Three strictly correlated electrons in a dome-shaped dot

In the continuous plane, three electrons have a density ρ ∝ √(1 − r²/4) for r < 2. Pairs at distance d repel with w = 1/d. V is the least mean repulsion of any plan, a joint distribution of the 3 positions with density ρ.

Bounds on V are rounded outwards (lower ones down, upper ones up), and percentages come from the printed numbers.

A first bound uses only ∫r²ρ = 3·1.6 = 4.8. As Σ_{i<j} d² = 3Σ|r_i|² − |Σr_i|², the mean d² of the 3 pairs is at most 1·4.8 = 4.8, and since w is falling and convex in d², V is at least 3 times w at that d²: V ≥ 1.36.

Upper bounds. The mean number N(r) within r is 1, 2 at r = 0.973, 1.44. Cut ρ into 1200 thin annuli of equal weight, deal them into 400 equally likely configurations, optimize each one's angles and rotate it at random. Placing electrons at N(r) = t, 1 + t, 2 + t for 0 < t < 1 gives V ≤ 1.52133, the zigzag t, 2 − t, 2 + t gives 1.49232, and annealing the deal gives 1.48338 (2 s).

Lower bounds. Suppose w ≥ g = u(r) + u(r′) + Σ_{l≤L} K_l(r, r′) cos lθ at all radii and mutual angles θ, where each kernel K_l is positive semidefinite. Summed over all pairs and self-pairs, its term is a sum of squared multipole moments, which average at least those of ρ (zero for l > 0). So V ≥ 2∫ρu + ½∬ρρK₀ − ½Σ∫ρK_l(r, r). A semidefinite program finds g in 16 radial splines, and interval arithmetic checks it everywhere, lowering it slightly where needed. Gaps to the best plan are relative to its repulsion:
L | unknowns | V ≥ | gap | time | g at r = r′ = 1.2
0 | 136 | 1.31650 | 11% | 5 s | 0.417
1 | 272 | 1.48290 | 0.032% | 6 s | 0.564 + 0.166 cos θ
2 | 408 | 1.48293 | 0.030% | 8 s | 0.565 + 0.168 cos θ + 0.001 cos 2θ
3 | 544 | no gain | 0.030% | 9 s | 0.566 + 0.168 cos θ + 0.001 cos 2θ
Terms of g under 0.0005 in size are left out.

So 1.48293 ≤ V ≤ 1.48338. What follows is uncertified.

The bound's derivative approximates the Kantorovich potential v = δV/δρ; a trap −v would balance the repulsion. The last three columns are averages over the best plan, for an electron at r and for the count within r:
r | N(r) | ρ | v − v(1.8) | r² × outward force | distance to nearest neighbour | count's variance
0.42 | 0.20 | 0.35 | 0.606 | 0.07 | 1.8 | 0.16
0.74 | 0.59 | 0.33 | 0.468 | 0.26 | 1.7 | 0.24
0.92 | 0.90 | 0.32 | 0.382 | 0.41 | 1.7 | 0.21
1.1 | 1.25 | 0.30 | 0.296 | 0.58 | 1.8 | 0.19
1.2 | 1.46 | 0.29 | 0.249 | 0.67 | 1.9 | 0.39
1.4 | 1.91 | 0.26 | 0.159 | 0.85 | 1.8 | 0.67
1.5 | 2.13 | 0.24 | 0.117 | 0.94 | 1.8 | 0.64
1.6 | 2.35 | 0.21 | 0.0759 | 1.02 | 1.9 | 0.61
1.8 | 2.75 | 0.16 | 0 | 1.17 | 2.0 | 0.30

How closely the rounded series for g follow w at r = r′ = 1.2:
θ | w | L = 1 | L = 2
15° | 3.192 | 0.724 | 0.728
30° | 1.610 | 0.708 | 0.711
45° | 1.089 | 0.681 | 0.684
60° | 0.833 | 0.647 | 0.649
75° | 0.684 | 0.607 | 0.608
90° | 0.589 | 0.564 | 0.564
105° | 0.525 | 0.521 | 0.521
120° | 0.481 | 0.481 | 0.481
150° | 0.431 | 0.420 | 0.420
180° | 0.417 | 0.398 | 0.398

Each program's dual is a relaxed pair distribution. In any plan 3 + 2⟨Σ_{i<j} cos lθ⟩ is a mean square, but these distributions need to keep it nonnegative only for l ≤ L:
l | L = 1 | L = 2 | plan
1 | 0.1 | 0.1 | 0.03
2 | 0.03 | 0.1 | 0.1
3 | 9 | 9 | 9
4 | 0.2 | 0.2 | 0.6
5 | 0.3 | 0.4 | 0.3
6 | 8 | 8 | 7

Some of the plan's configurations, as radii and angles from the outermost, with their repulsion before rounding:
1.7 at 0°, 1.7 at 131°, 0.30 at 246°: repulsion 1.38
1.6 at 0°, 1.4 at 120°, 0.52 at 244°: repulsion 1.47
1.4 at 0°, 1.4 at 117°, 0.68 at 239°: repulsion 1.52
1.3 at 0°, 1.3 at 117°, 0.81 at 239°: repulsion 1.55
2.0 at 0°, 0.92 at 111°, 0.77 at 251°: repulsion 1.46